Is there a bond in the 13oσ state of BH⁵⁺?

An electron in ℝ³ has H = −½Δ − 5/r_A − 1/r_B in atomic units, with A and B fixed R apart. In ξ = (r_A+r_B)/R and η = (r_B−r_A)/R, the level that becomes 13o in the united atom, 13oσ, has axial angular momentum m = 0, one node in ξ and 11 nodes in η. With its energy E(R), does W = E + 5/R have a well, or dip under its limit at infinite R?

Bounds are rounded outwards (lower ones down, upper ones up), with the well's depth rounded down and distances after "good to" up. The percentage comes from the printed numbers.

The levels 2sσ, 3pσ, … differ only in η nodes and never cross. At large R the first 11 go to A's n = 2 to 11 and B's n = 2, so 13oσ ends at −25/288 on A, with n = 12 and parabolic numbers n₁ = 1, n₂ = 10. There W ≈ −0.08681 + 4/R − 162/(5R²) − 987.8/R³ (uncertified), which repels at long range through the charges 1 and 4 of the fragments.

With E = −2p²/R², 2r_Ar_B(H−E) is the sum of X = −∂(ξ²−1)∂ + p²(ξ²−1) − 6Rξ on ξ > 1 and Y = −∂(1−η²)∂ + p²(1−η²) − 4Rη on |η| < 1. X's second eigenvalue α and Y's twelfth β grow with p and cancel at the level, so 13oσ lies above a trial energy exactly when α + β > 0 there. On Laguerre and Legendre series, X and Y are diagonal plus a sum of squares. Dropping the squares beyond a cut gives exact floors under α and β, and zeroing the coefficients beyond it gives ceilings.
An uncertified scan of the curve suggests three distances, and their energies the trial value W = −0.0557, where p² = 2.5R + 0.02785R²:
R = 60, p² ≈ 250.26: α ≥ −299 and β ≥ 309, so α + β ≥ 10.
R = 80, p² ≈ 378.24: α ≤ −400.05 and β ≤ 399.97, so α + β ≤ −0.08.
R = 100, p² ≈ 528.50: α ≥ −500.8 and β ≥ 500.9, so α + β ≥ 0.1.
So W is under −0.0557 at 80 but above it at 60 and 100, and has a minimum between. Shorter cuts at N Laguerre and L Legendre terms show how many that takes:
N | L | W(60) ≥ | W(80) ≤ | W(100) ≥ | well? | time
3 | 19 | −0.12723 | −0.04000 | −0.38210 | undecided | 20 ms
3 | 21 | −0.07507 | −0.04452 | −0.26635 | undecided | 10 ms
3 | 24 | −0.06348 | −0.05239 | −0.14555 | undecided | 10 ms
4 | 27 | −0.05041 | −0.05574 | −0.09406 | undecided | 20 ms
4 | 30 | −0.05031 | −0.05574 | −0.05590 | undecided | 20 ms
5 | 30 | −0.04963 | −0.05575 | −0.05561 | yes | 20 ms

Closer triples narrow it. W(74) is at least 0.00025 under W(72) and 3.0×10⁻⁵ under W(76). W(73.8) is at least 1.6×10⁻⁶ under W(73.6) and 6.1×10⁻⁹ under W(74). W(73.9) is at least 4.1×10⁻⁹ under W(73.88) and 9.3×10⁻⁹ under W(73.92). So a minimum lies within 0.02 of 73.9, where W ≤ −0.055864.

Here are more enclosures along 13oσ. The kinetic energy T, and W's slope, which the virial theorem gives as −(W+T)/R from unrounded values, are uncertified.
R | E | W + 25/288 | T | slope
44 | [−0.1430, −0.1429] | [0.0574, 0.0576] | 0.136 | −0.0024
59 | [−0.13375, −0.13374] | [0.03780, 0.03782] | 0.0863 | −0.00063
74 | [−0.12344, −0.12343] | [0.03093, 0.03095] | 0.0556 | 3.2×10⁻⁶
92 | [−0.10999, −0.10998] | [0.03116, 0.03118] | 0.0550 | 6.4×10⁻⁶
116 | [−0.09873, −0.09872] | [0.03117, 0.03119] | 0.0822 | −0.00023
180 | [−0.09357, −0.09356] | [0.02101, 0.02103] | 0.0853 | −0.00011

To cover the gaps between these points, note that the product RE falls as R grows, with slope −T. So a floor under E at R keeps W ≥ −0.0561 inwards as far as (RE + 5)/(−0.0561):
E(116) ≥ −0.09873 gives RW ≥ −6.45268, good to 115.03.
E(115.03) ≥ −0.09903 gives RW ≥ −6.3914209, good to 114.
E(114) ≥ −0.09943 gives RW ≥ −6.33502, good to 113.
E(113) ≥ −0.09982 gives RW ≥ −6.27966, good to 112.
E(112) ≥ −0.10021 gives RW ≥ −6.22352, good to 111.
E(111) ≥ −0.10062 gives RW ≥ −6.16882, good to 110.
E(110) ≥ −0.10103 gives RW ≥ −6.1133, good to 109.
E(109) ≥ −0.10145 gives RW ≥ −6.05805, good to 108.
E(108) ≥ −0.10188 gives RW ≥ −6.00304, good to 107.01.
E(107.01) ≥ −0.10231 gives RW ≥ −5.9481931, good to 106.03.
In all, 77 steps reach 0, the shortest 0.30 long at R = 74.1. W ≥ −0.0559 takes 182 steps (2.3 s). W ≥ −0.05587 takes 353 steps (4.4 s).

So the least W for R ≤ 116 is in [−0.05587, −0.055864], a gap of 2.5% of the depth 0.000240 that comes next. Leaving the well outwards costs at least 0.000240 hartree, as W(116) ≥ −0.055624. Its bottom is at least 0.030 above −25/288, so this well is only metastable.